Frustrating spins 1/2 on a polyhedron of 12 triangles and 2 quadrilaterals

All 10 sites have spin s = 1/2. H = Σ J Sᵢ·Sⱼ over 22 bonds:
J = 1 on 1–5, 2–4, 3–4, 3–5, 3–6, 3–7, 4–9, 5–9, 6–9, 6–10, 7–8, 7–9
J = x on 1–2, 1–3, 2–3, 4–5, 4–7, 5–6, 6–7, 8–9, 8–10, 9–10
As x rises from 0, bound the first point x* at which the ground state's total spin changes.

Bounds are rounded outwards (lower ones down, upper ones up), and the intercepts and slopes of the states' lines are rounded up. Percentages come from the printed bounds.

Write H = A + xB. For x ≤ 0, Lieb–Mattis applies to the sublattices {1,2,3,8,9,10} and {4,5,6,7}, of spins 6×1/2 = 3 and 4×1/2 = 2, so S = 1. Let E be the lowest energy with S = 1, and F that of the other 5 sectors. Certified diagonalization (<0.1 s) gives, at x = 0:
S | multiplets | energy ≥ | slope ⟨B⟩ ≤
0 | 42 | −4.188 | 0.450
1 | 90 | −4.672 | 1.862
2 | 75 | −3.631 | 2.095
3 | 35 | −2.428 | 1.677
4 | 9 | −0.225 | 2.057
The one sector left out has energy ≥ 2.999.

Split B into solvable pieces, with S(…) summing spins:
  S(4,6)·S(5,7) ≥ −1×(1 + 1) = −2
  0.5 S(1,2,3)² ≥ 0.5×(1/2)×(3/2) = 0.375; likewise S(8,9,10)²
Subtract the squares' s(s+1) terms, 3×0.75 = 2.25. So B ≥ −2 + 2×0.375 − 2.25 = −3.5. By Weyl, F ≥ −4.188 − 3.5x while E's state at x = 0 gives E ≤ −4.671 + 1.862x, so x* ≥ 0.483/5.362 ≥ 0.0900.

E and F are concave, so they lie above their chords and below their states' lines ⟨A⟩ + x⟨B⟩. The spin holds while one of E's lines is under F's chords, and has changed once one of F's lines is under E's chords. A coarse scan first finds the spin changed at x = 0.5, so start there.
x = 0.5: E ≥ −4.004 with line −4.245 + 0.485x, and F ≥ −4.266 (S = 0) with line −3.748 − 1.033x.
  −4.671 + 1.862x minus F's chord is −0.483 at 0 and 0.526 at 0.5, so x* ≥ 0.5×0.483/1.009 ≥ 0.23.
  −3.748 − 1.033x minus E's chord is 0.924 at 0 and −0.2605 at 0.5, so x* ≤ 0.5×0.924/1.1845 ≤ 0.40.
x = 0.3: E ≥ −4.188 with line −4.572 + 1.283x, and F ≥ −4.141 (S = 0) with line −4.067 − 0.242x.
  [0, 0.3] is safe: at worst, at 0.3, −4.187 < −4.141.
  −4.572 + 1.283x minus F's chord is −0.0461 at 0.3 and 0.3355 at 0.5, so x* ≥ 0.3 + 0.2×0.0461/0.3816 ≥ 0.324.
  −4.067 − 0.242x minus E's chord is 0.0484 at 0.3 and −0.184 at 0.5, so x* ≤ 0.3 + 0.2×0.0484/0.2324 ≤ 0.342.
x = 0.35: E ≥ −4.1274 with line −4.521 + 1.125x, and F ≥ −4.1572 (S = 0) with line −4.0088 − 0.4237x.
  −4.521 + 1.125x minus F's chord is −0.0425 at 0.3 and 0.02995 at 0.35, so x* ≥ 0.3 + 0.05×0.0425/0.07245 ≥ 0.3293.
  −4.0088 − 0.4237x minus E's chord is 0.05209 at 0.3 and −0.029695 at 0.35, so x* ≤ 0.3 + 0.05×0.05209/0.081785 ≤ 0.3319.
x = 0.33: E ≥ −4.1506 with line −4.5434 + 1.1907x, and F ≥ −4.1495 (S = 0) with line −4.0342 − 0.3489x.
  [0.3, 0.33] is safe: at worst, at 0.33, −4.1504 < −4.1495.
  −4.5434 + 1.1907x minus F's chord is −0.000969 at 0.33 and 0.030545 at 0.35, so x* ≥ 0.33 + 0.02×0.000969/0.031514 ≥ 0.3306.
  −4.0342 − 0.3489x minus E's chord is 0.001263 at 0.33 and −0.028915 at 0.35, so x* ≤ 0.33 + 0.02×0.001263/0.030178 ≤ 0.3309.

So 0.3306 ≤ x* ≤ 0.3309. The width is 0.091% of the lower end, and Weyl's bound reached 27% of that end. To first order in x, S = 0 would cross at (−4.188 + 4.672)/(1.862 − 0.45) ≈ 0.343. Classical spins start to cant near 0.186. Further diagonalization finds a ground state with S = 0 at x = 0.332, 0.5, 1, 1.5, 2, 3, 5 and 10.